He⁺ in a spherical cavity with a screening cloud and a Neumann wall: Temple and Lehmann bounds

In atomic units, H = −½∇² − 2/r + 12 − 64r² acts in the 3D continuum region r < 0.25, with ∂ψ/∂r = 0 at r = 0.25. The terms after the first two are the potential of a uniform cloud of charge −2 that fills the ball. Enclose E, the lowest level with ℓ = 0. Levels are counted within that sector.

Bounds, including intermediate ones, are rounded outwards (lower ones down, upper ones up). Gaps come from the printed numbers.

If E < ρ ≤ E₂, the second level, then (H − E)(H − ρ) ≥ 0. That gives Temple's E ≥ ⟨H⟩ − variance/(ρ − ⟨H⟩) whenever ⟨H⟩ < ρ. A polynomial with one node whose local energy Hψ/ψ is proved to exceed 149 shows that E₂ does too. Take ρ = 149.

Put r = 0.25x and write the radial function as f(x). On 0 < x < 1,
  Hf = [−8x f″ − 16f′ − (8 − 12x + 4x³)f]/x.
The measure is x² dx, and f needs f′(1) = 0. The first three basis functions are
  f₁ = 1,  Hf₁ = −8/x + 12 − 4x²
  f₂ = 2x − x²,  Hf₂ = −32/x + 32 + 32x − 12x² − 8x³ + 4x⁴
  f₃ = 3x² − 2x³,  Hf₃ = −144 + 168x + 52x² − 24x³ − 12x⁴ + 8x⁵
i, j | ⟨fᵢ, fⱼ⟩ | ⟨fᵢ, Hfⱼ⟩ | ⟨Hfᵢ, Hfⱼ⟩
1, 1 | 1/3 | −4/5 | 528/35
1, 2 | 3/10 | −52/105 | 19636/315
2, 2 | 29/105 | 226/315 | 144424/495
1, 3 | 4/15 | −11/35 | 5576/105
2, 3 | 1/4 | 428/315 | 997004/3465
3, 3 | 29/126 | 2962/1155 | 347136/715

Alone, f₁ has ⟨H⟩ = −12/5 ≈ −2.400 and variance 39.50. Subtracting 39.50/151.4 ≈ 0.261 gives E ≥ −2.661.
The 2×2 secular equation 273ε² − 41720ε − 108384 = 0 has roots −2.5551 and 155.38 (rounded up), so E ≤ −2.5551. Lehmann's vector, which maximizes the Temple bound, is near
  f = 4f₁ − f₂ = 4 − 2x + x²,
  Hf = 16 − 32x − 4x² + 8x³ − 4x⁴,
with ⟨H⟩ = −2558/1011 ≈ −2.5302 and variance 4.330. Subtracting 4.330/151.5 ≈ 0.0286 gives E ≥ −2.5588.
The 3×3 secular equation ε³ − 659.262ε² + 75024.4ε + 196214 ≈ 0 has roots −2.5576, 149.85 and 511.98 (rounded up), so E ≤ −2.5576. Lehmann's vector is near
  f = 177f₁ − 44f₂ + 7f₃ = 177 − 88x + 65x² − 14x³,
  Hf = −8/x − 292 − 232x + 184x² + 184x³ − 260x⁴ + 56x⁵,
with ⟨H⟩ ≈ −2.55760371 and variance 0.0046848. Subtracting 0.0046848/151.56 ≈ 0.00003091 gives E ≥ −2.5576347.

The gap is given relative to Δ = E₂ − E ≈ 152:
functions | Ritz upper | Temple with Ritz's vector | Lehmann lower | gap/Δ | seconds
1 | −2.39 | −2.67 | −2.67 | 0.0018 | <0.001
2 | −2.5551 | −2.5675 | −2.5588 | 2.4e-5 | 0.002
3 | −2.5576310 | −2.5576400 | −2.5576343 | 2.2e-8 | 0.003

Local-energy bounds on the same level with ∂ψ/∂r = −σψ at r = 0.25:
σ | lower | upper
0 | −2.56 | −2.55
4 | 16.17 | 16.18
40 | 56.93 | 56.94
∞ (ψ = 0) | 69.91 | 69.92
The level crosses zero between σ = 0 and 4.